Gap of a frustration-free condensate with 4 modes

N bosons with annihilators a, b, c, d have the Hamiltonian H/N, where H = B₁†B₁ + B₂†B₂ + B₃†B₃ + B₄†B₄ and
B₁ = a² − ac
B₂ = ad − 2b²
B₃ = 2bc − cd
B₄ = 4c² − d²
Bound the least nonzero level Δ as N → ∞.

All bounds are rounded outwards (lower ones down, upper ones up). The percentage width comes from the printed bounds.

H is a sum of positive terms hᵢⱼ, one for each pair of particles. On monomials in the creation operators it acts by differentiation, and is an integer matrix. Two particles: H = [[2,−1], [−2,1]] on a²,ac; H = [[1,−4], [−2,8]] on ad,b²; H = [[4,−2], [−2,1]] on bc,cd; H = [[32,−8], [−8,2]] on c²,d²; and H = 0 on any other pair. So a pair term has norm 34.

Upper bounds. A condensate φ on which every B vanishes has zero energy. Move one boson to an eigenvector of the weighted sum of ∇B∇Bᵀ/|φ|². That state is an eigenstate of H/N up to an error of order 1/√N, so each nonzero eigenvalue x is at least Δ. For example, by amplitudes a:b:c:d,
1:1:1:2 has [[5,−8,−1,2], [−8,20,0,−6], [−1,0,65,−32], [2,−6,−32,18]]/7, x(49x³ − 756x² + 2216x − 580) = 0, so Δ ≤ 0.2899.

Lower bounds. H² sums products of pair terms that coincide (≥ 0), share one particle (T) or are disjoint (R ≥ 0). If T + tR ≥ κH for n particles and some fixed t, averaging over the n-subsets of N particles gives T + tR(n − 3)/(N − 3) ≥ κH(N − 2)/(n − 2). For large N the left side is at most H², so Δ ≥ κ/(n − 2). For n = 3, κ is the least generalized eigenvalue away from the zero mode. On the classes of connected states on which H acts:
a³,a²c,ac²,ad²,b²d: H = [[6,−2,0,0,0], [−6,4,−2,0,0], [0,−2,34,−8,0], [0,0,−8,4,−4], [0,0,0,−4,8]], T = [[30,−14,4,0,0], [−42,20,−70,16,0], [12,−70,130,−32,32], [0,16,−32,10,−12], [0,0,32,−12,8]], κ⁴ − 7κ³ − 61κ² + 407κ − 324 = 0, κ = −7.900
a²b,a²d,ab²,abc,acd,b²c,bcd,c³,cd²: H = [[2,0,0,−1,0,0,0,0,0], [0,4,−4,0,−1,0,0,0,0], [0,−4,8,0,0,0,0,0,0], [−2,0,0,5,−2,0,0,0,0], [0,−2,0,−2,3,−4,0,0,0], [0,0,0,0,−2,16,−2,0,0], [0,0,0,0,0,−4,5,0,−4], [0,0,0,0,0,0,0,96,−8], [0,0,0,0,0,0,−2,−24,4]], T = [[0,0,0,−4,2,0,0,0,0], [0,10,−12,2,−4,4,0,0,0], [0,−12,8,0,4,0,0,0,0], [−8,4,0,8,−6,8,0,0,0], [4,−8,8,−6,6,−40,8,0,0], [0,4,0,4,−20,160,−32,0,8], [0,0,0,0,8,−64,16,96,−16], [0,0,0,0,0,0,16,6144,−528], [0,0,0,0,0,8,−8,−1584,138]], κ⁸ − 70κ⁷ + 310κ⁶ + 4688κ⁵ − 11235κ⁴ − 34314κ³ + 62908κ² + 46512κ − 61504 = 0, κ = −6.623
abd,b³: H = [[1,−12], [−2,24]], T = [[16,−192], [−32,384]], κ = 16
bc²,bd²,c²d,d³: H = [[40,−8,−4,0], [−8,2,0,0], [−4,0,34,−24], [0,0,−8,6]], T = [[552,−64,−276,96], [−64,0,32,0], [−276,32,266,−144], [32,0,−48,24]], κ³ − 9κ² − 300κ + 1024 = 0, κ = −15.19
That proves nothing.

Lower bounds on Δ as n grows. Knabe's version uses only the n-particle gap ε and the pair term's norm, and the other columns are κ/(n − 2):
n | largest matrix | gap ε of H ≥ | Knabe (ε − 34)/(n − 2) | t = 0 | t = 1 | t = 100 | seconds
3 | 9 | 0.3609 | none | fails (≈ −15) | fails (≈ −15) | fails (≈ −15) | 0.02
4 | 35 | 0.04613 | none | fails (≈ −11) | fails (≈ −8.0) | fails (≈ −6.5) | 0.01
5 | 56 | 0.1684 | none | fails (≈ −6.9) | fails (≈ −5.1) | fails (≈ −1.1) | 0.02
7 | 120 | 0.5794 | none | fails (≈ −3.7) | fails (≈ −2.1) | 0.226 | 0.06
10 | 286 | 1.482 | none | fails (≈ −2.1) | fails (≈ −0.62) | 0.264 | 0.3

So 0.264 ≤ Δ ≤ 0.2899, a width of 8.9% of the upper bound. A worst state (uncertified) at n = 10, t = 100 has mean composition 20:13:13:54%, against 14.3:14.3:14.3:57.1% for the best condensate above.